The equation of state of the infinite-U Hubbard model on the dimerized chain

Spin-½ electrons move on an infinite one-dimensional lattice with sites A and B in each cell, and the operators c are projected so that no site is doubly occupied. Each cell's bonds, with the far end's cell offset in brackets, are of two types:
  α (strong): A–B, with t = 1
  β (weak): B–A(1), with t = 0.3
Each site has two bonds.

  H = −Σ_bonds t T_ij,

with T_ij = Σ_σ (c†_iσ c_jσ + h.c.) and n_i = n_i↑ + n_i↓. Let e(n) be the ground-state energy per site at n electrons per site. What do bounds on it prove about the chemical potential, the charge gap at n = 1/2 and phase separation?

Bounds are rounded outwards (lower ones down, upper ones up), and the lines' intercepts down. Percentages come from the printed numbers.

Lower bounds come from Anderson's argument. In a symmetry-averaged state equivalent terms have equal means, so one cell of H − μ Σ n_i has the same mean as any cluster operator h with the same total coefficient for each type of term. That mean is at least the lowest level of h over all particle numbers. All sites are equivalent. The coefficients are optimized on the sites A0 B0 A1 B1 A2, and then on A0 B0 A1 B1 A2 B2 A3 B3 A4 B4, there with T_ij and S_i·S_j allowed on further pairs (S_i the spin at i), in 16 s a point. Sites are named by position, so B1 is site B of cell 1. Upper bounds are from matrix-product states of bond dimension up to 56. The gap between the two is given relative to the energy that the upper bound gains over uncorrelated sites, filled at random. These have energy 0.

At n = 1/2, with sites numbered from 1 as listed, the coefficients on five sites, at μ = 0, round to
  h = −0.14 T_12 − 0.86 T_34 − 0.16 T_23 − 0.14 T_45.
With 0, 1, 2, … electrons the lowest levels are about 0.00, −0.89, −1.026, −1.026, −0.89, 0.00. The proved minimum gives e ≥ −1.0259/2 ≥ −0.5130.

The table's other lower bounds, including all those on 10 sites, come from separate certificates that are not shown. Unless stated otherwise, what follows uses the better lower bound in each row. Each certificate holds at every density, as a line of slope μ below e(n).
n | lower bound, 5 sites | lower bound, 10 sites | upper bound | gap | the better bound's line
1/6 | −0.2167 | −0.2115 | −0.2098 | 0.81% | −0.0115 − 1.2n
1/4 | −0.3125 | −0.3049 | −0.3026 | 0.76% | −0.0427 − 1.049n
1/3 | −0.3931 | −0.3857 | −0.3832 | 0.65% | −0.0951 − 0.872n
1/2 | −0.5130 | −0.5114 | −0.5113 | 0.020% | −0.5114
2/3 | −0.3931 | −0.3858 | −0.3832 | 0.68% | −0.9685 + 0.874n
3/4 | −0.3125 | −0.3050 | −0.3026 | 0.79% | −1.0925 + 1.05n
5/6 | −0.2167 | −0.2115 | −0.2098 | 0.81% | −1.2115 + 1.2n
Exactly, e(0) = 0.

Since e is convex, its slopes on either side of n lie between those of any chords to a lower and a higher density. The best chords give:
  n = 1/6: μ ≥ (−0.2115 − 0)/(1/6) ≥ −1.27 and μ ≤ (−0.3026 + 0.2115)/(1/12) ≤ −1.09
  n = 1/4: μ ≥ (−0.3049 + 0.2098)/(1/12) ≥ −1.15 and μ ≤ (−0.3832 + 0.3049)/(1/12) ≤ −0.93
  n = 1/3: μ ≥ (−0.3857 + 0.3026)/(1/12) ≥ −1.00 and μ ≤ (−0.5113 + 0.3857)/(1/6) ≤ −0.75
  n = 1/2: μ ≥ (−0.5114 + 0.3832)/(1/6) ≥ −0.77 and μ ≤ (−0.3832 + 0.5114)/(1/6) ≤ 0.77
  n = 2/3: μ ≥ (−0.3858 + 0.5113)/(1/6) ≥ 0.75 and μ ≤ (−0.3026 + 0.3858)/(1/12) ≤ 1.00
  n = 3/4: μ ≥ (−0.3050 + 0.3832)/(1/12) ≥ 0.93 and μ ≤ (−0.2098 + 0.3050)/(1/12) ≤ 1.15
  n = 5/6: μ ≥ (−0.2115 + 0.3026)/(1/12) ≥ 1.09
The charge gap at n = 1/2, the jump of the slope, is at most 0.77 + 0.77 = 1.54. Chords cannot show that it is positive.

If two densities coexist, e is linear between them. That rules out these pairs, and any that enclose them:
  0 and 1/4: mixed with weights 1/3 and 2/3, they have energy at least −0.2033, but e(1/6) ≤ −0.2098;
  1/6 and 1/3: mixed with weights 1/2 and 1/2, they have energy at least −0.2986, but e(1/4) ≤ −0.3026;
  1/4 and 1/2: mixed with weights 2/3 and 1/3, they have energy at least −0.3738, but e(1/3) ≤ −0.3832;
  1/3 and 2/3: mixed with weights 1/2 and 1/2, they have energy at least −0.3858, but e(1/2) ≤ −0.5113;
  1/2 and 3/4: mixed with weights 1/3 and 2/3, they have energy at least −0.3738, but e(2/3) ≤ −0.3832;
  2/3 and 5/6: mixed with weights 1/2 and 1/2, they have energy at least −0.2987, but e(3/4) ≤ −0.3026.

At a given μ the density minimizes e − μn. A line a + sn and a trial value Φ of e − μn then require a + (s − μ)n ≤ Φ.
  At μ = −0.7 the state with n = 1/2 reaches −0.1613, so n ≥ (−0.1613 + 0.0951)/(−0.872 + 0.7) ≥ 0.38 and n ≤ (−0.1613 + 0.5114)/(0 + 0.7) ≤ 0.51.
  At μ = −0.2 the state with n = 1/2 reaches −0.4113, so n ≥ (−0.4113 + 0.0951)/(−0.872 + 0.2) ≥ 0.47 and n ≤ (−0.4113 + 0.5114)/(0 + 0.2) ≤ 0.51.
  At μ = 0.2 the state with n = 1/2 reaches −0.6113, so n ≥ (−0.6113 + 0.5114)/(0 − 0.2) ≥ 0.49 and n ≤ (−0.6113 + 0.9685)/(0.874 − 0.2) ≤ 0.53.
  At μ = 0.7 the state with n = 1/2 reaches −0.8613, so n ≥ (−0.8613 + 0.5114)/(0 − 0.7) ≥ 0.49 and n ≤ (−0.8613 + 0.9685)/(0.874 − 0.7) ≤ 0.62.